Lower bounds from smaller clusters, for ⁹Be π⁻ π⁻ μ⁻

Four point charges move in continuous three-dimensional space, with H = Σ pᵢ²/2mᵢ + Σᵢ<ⱼ qᵢqⱼ/rᵢⱼ and ħ = 1. Particles 1 to 4 are ⁹Be, π⁻, π⁻, μ⁻, with charges +4, −1, −1, −1 and masses 79.43, 1.321, 1.321, 1 in muon masses, so that energies are in muonic hartree. Only Coulomb forces act, and nothing decays. E is the bottom of the spectrum, at zero total momentum, with identical particles symmetric in space. Labels such as 12 name groups of particles. Bound E by splitting H.

Bounds are rounded outwards (lower ones down, upper ones up). Gaps, and percentages of them, come from the printed numbers.

If H is split into pieces, E is at least the sum of their ground energies. An attraction −g/r with kinetic energy νk²/2, where the momentum k is conjugate to the separation, has the ground energy −g²/(2ν). An isolated pair has ν = 1/mᵢ + 1/mⱼ:
attracting pairs | g | ν | energy alone
12, 13 | 4 | 1/79.43 + 1/1.321 | −10.40
14 | 4 | 1/79.43 + 1 | −7.901

Drop the repulsions (23, 24, 34) and divide each particle's kinetic energy equally among its attractions. Rounded down, the pairs get ν₁₂ = ν₁₃ = 0.7611; ν₁₄ = 1.004, so E ≥ −½[2 × 16/0.7611 + 16/1.004] ≥ −28.991. Tuning the shares was found to gain under 1%.

At zero total momentum p₁ can be eliminated, and any combination Σcₙpₙ with cⱼ − cᵢ = 1 (and c₁ = 0) is conjugate to the separation of i and j. A semidefinite program picks
k₁₂ = p₂ + 0.008p₃ + 0.009p₄, ν₁₂ = 0.769
k₁₃ = 0.008p₂ + p₃ + 0.009p₄, ν₁₃ = 0.769
k₁₄ = 0.005p₂ + 0.005p₃ + p₄, ν₁₄ = 1.011
To three decimals, Σνk² is 0.769p₂² + 0.769p₃² + 1.011p₄² + 0.025p₂·p₃ + 0.024p₂·p₄ + 0.024p₃·p₄, and twice the kinetic energy is 0.77p₂² + 0.77p₃² + 1.013p₄² + 0.025p₂·p₃ + 0.025p₂·p₄ + 0.025p₃·p₄. Unrounded, the latter minus the former is positive semidefinite. So E ≥ −½[2 × 16/0.769 + 16/1.011] ≥ −28.720.

A triple can also keep part of a repulsion. Each takes a positive part of the kinetic form, which fixes its three ν (rounded here, with their shares of the isolated values; the rest of each is spent in triples that lack that pair). Its energy is at least inf (hφ)/φ for its Hamiltonian h and any φ > 0 (Barta). Here log φ is a polynomial of 255 terms in compactified distances, and Bernstein expansions verify the infimum. With optimized shares:
123: potential −2.2/r₁₂ − 2.2/r₁₃ + 1/r₂₃, with ν₁₂ = 0.4153 (54%), ν₁₃ = 0.4153 (54%), ν₂₃ = 0.7603 (50%). Its pair 12 alone would have −5.827, and the triple is above −8.7061.
124 (and likewise 134): potential −1.8/r₁₂ − 2/r₁₄ + 1/r₂₄, with ν₁₂ = 0.3537 (46%), ν₁₄ = 0.5056 (50%), ν₂₄ = 0.7793 (44%). Its pair 12 alone would have −4.580, and the triple is above −6.1194.
So E ≥ −8.7061 − 2 × 6.1194 ≥ −20.945.

From above, 200 correlated Gaussians give E ≤ −20.803, in ball arithmetic. Relative to that energy:
pieces | E ≥ | gap | seconds
pairs, equal shares | −28.991 | 39% | –
pairs, mixed momenta | −28.720 | 38% | 0.02
triples | −20.945 | 0.68% | 38
Thus −20.945 ≤ E ≤ −20.803, from the row for triples. Triples close 98% of the gap that pairs leave.

The rest is uncertified. The triples' own trial energies add up to −20.896, so up to about 35% of their gap comes from bounding them, and the rest from the splitting. With the repulsions dropped, the best triples would give about −28.7. In the Gaussian state the repulsion is 2.67 (23) and 4.22 (24, 34), or 87% of the pairs' gap of 7.917. Each triple's mean in that state exceeds its bound. The last column is the loss, relative to |E|, of the best splitting without that triple and its copies.
triple | mean | excess, over all copies | loss without it
123 | −8.6558 | 0.0503 | 14%
124 (×2) | −6.0739 | 0.0910 | 23%

The relaxations' optimal ⟨1/r⟩, beside the Gaussian state's:
pairs | coupling | pairs' optimum | triples' optimum | Gaussians
12, 13 | −4 | 5.20 | 4.5 | 4.54
14 | −4 | 3.96 | 3.1 | 3.04
23 | +1 | dropped | 2.6 | 2.67
24, 34 | +1 | dropped | 2.0 | 2.11